The magnetization curve of a spin-½ Heisenberg strip with three sites, five squares and one pendant spin per cell

Each cell n ∈ ℤ has spins aₙ, bₙ and cₙ of length ½ (ħ = 1), and

H = H₀ − h Sᶻ_total, with H₀ = Σₙ [aₙ·bₙ + aₙ·cₙ + cₙ·aₙ₊₂ + 2 aₙ·aₙ₊₁ + cₙ·cₙ₊₁].

Bound M, the ground state's Sᶻ per cell, for h ≥ 0.

Bounds on energies, M and h are rounded outwards (lower ones down, upper ones up). Widths come from the printed bounds.

Let e(h) be the ground-state energy per cell. At h = 4, the translates of

K = a₂·b₂ + a₂·c₂ + c₁·a₃ + 2 a₂·a₃ + c₁·c₂ − 2.25 aᶻ₂ − 1.75 aᶻ₃ − 4 bᶻ₂ − 2 cᶻ₁ − 2 cᶻ₂

add up to H. The lowest sectors of K begin at −1.596 for total Sᶻ = −½ (10 states), −4.609 for ½ (10), −5.451 for 3/2 (5) and −4.5 for 5/2 (1). So e(4) ≥ −5.451.

Below, L ≤ e comes in the same way from clusters of up to eleven spins, with optimized weights. These are separate certificates, which are not printed, and L(4) = −5.034 improves on the bound from K. A matrix-product state with ⟨H₀⟩ ≤ ε and magnetization m (both rounded safely) gives e ≤ U = ε − hm, rounded up. Reversing all spins shows that M ≥ 0 for h > 0. A ground state at h is a trial state at h′, so (h′ − h)M ≤ U(h) − L(h′), and the best h′ on each side gives the last column. A cluster certificate proves M = 1.5 for h > 5.893.

h | ε | m | U | L | proved M
0 | −2.0034 | 0 | −2.0034 | −2.124 | within ±0.48
0.5 | −1.9052 | 0.4158 | −2.1131 | −2.239 | 0 to 0.67
1 | −1.8009 | 0.5619 | −2.3628 | −2.482 | 0.24 to 0.79
1.5 | −1.663 | 0.6727 | −2.672 | −2.781 | 0.43 to 0.87
2 | −1.4809 | 0.7768 | −3.0345 | −3.149 | 0.55 to 0.99
2.5 | −1.2485 | 0.8801 | −3.4487 | −3.537 | 0.66 to 1.06
3 | −0.9811 | 0.9775 | −3.9136 | −4.018 | 0.76 to 1.13
3.5 | −0.7207 | 1.0579 | −4.4233 | −4.517 | 0.88 to 1.19
4 | −0.4793 | 1.1224 | −4.9689 | −5.034 | 0.95 to 1.26
4.5 | −0.226 | 1.182 | −5.545 | −5.606 | 1.02 to 1.31
5 | 0.0804 | 1.2464 | −6.1516 | −6.224 | 1.11 to 1.35
5.5 | 0.5219 | 1.3303 | −6.7947 | −6.849 | 1.18 to 1.42
6 | 1.5 | 1.5 | −7.5 | −7.5 | 1.5

The trial magnetization rises at every step of this grid until it saturates.

At h = 3, the rows 2 and 4 give (−3.149 + 3.9136)/1 ≤ M ≤ (−3.9136 + 5.034)/1. That interval depends on the cluster (a run of sites in the order a₁, b₁, c₁, a₂, …) as follows.

best of up to three clusters of each length, by the sum of both L | L(2) | L(4) | M(3) | width, as a part of saturation | time
c₁…a₃ | −3.623 | −5.451 | 0.29 to 1.5 | 81% | 0.06 s
c₁…b₃ | −3.611 | −5.447 | 0.30 to 1.5 | 80% | 0.07 s
a₁…a₃ | −3.394 | −5.161 | 0.51 to 1.25 | 49% | 0.1 s
c₁…a₄ | −3.211 | −5.133 | 0.70 to 1.22 | 35% | 0.2 s
c₁…b₄ | −3.208 | −5.131 | 0.70 to 1.22 | 35% | 0.2 s
a₁…a₄ | −3.177 | −5.043 | 0.73 to 1.13 | 27% | 0.8 s
first table (up to 11 spins) | −3.149 | −5.034 | 0.76 to 1.13 | 25% | 2 s

The rounded table can't prove an exactly flat plateau, but it limits how wide one can be. A state of magnetization M has ⟨H₀⟩ ≥ L + hM for every row of the first table. To be a ground state it must lie at or below every trial energy, which is possible only between the fields listed here for chosen values of M.

M | ⟨H₀⟩ ≥ | lowest h | highest h
0 | −2.124 | 0 | (−1.9052 + 2.124)/0.4158 ≤ 0.53
1/2 | −1.982 | (−1.982 + 2.0034)/0.5 ≥ 0.04 | (−1.4809 + 1.982)/(0.7768 − 0.5) ≤ 1.82
1 | −1.017 | (−1.017 + 1.4809)/(1 − 0.7768) ≥ 2.07 | (−0.226 + 1.017)/(1.182 − 1) ≤ 4.35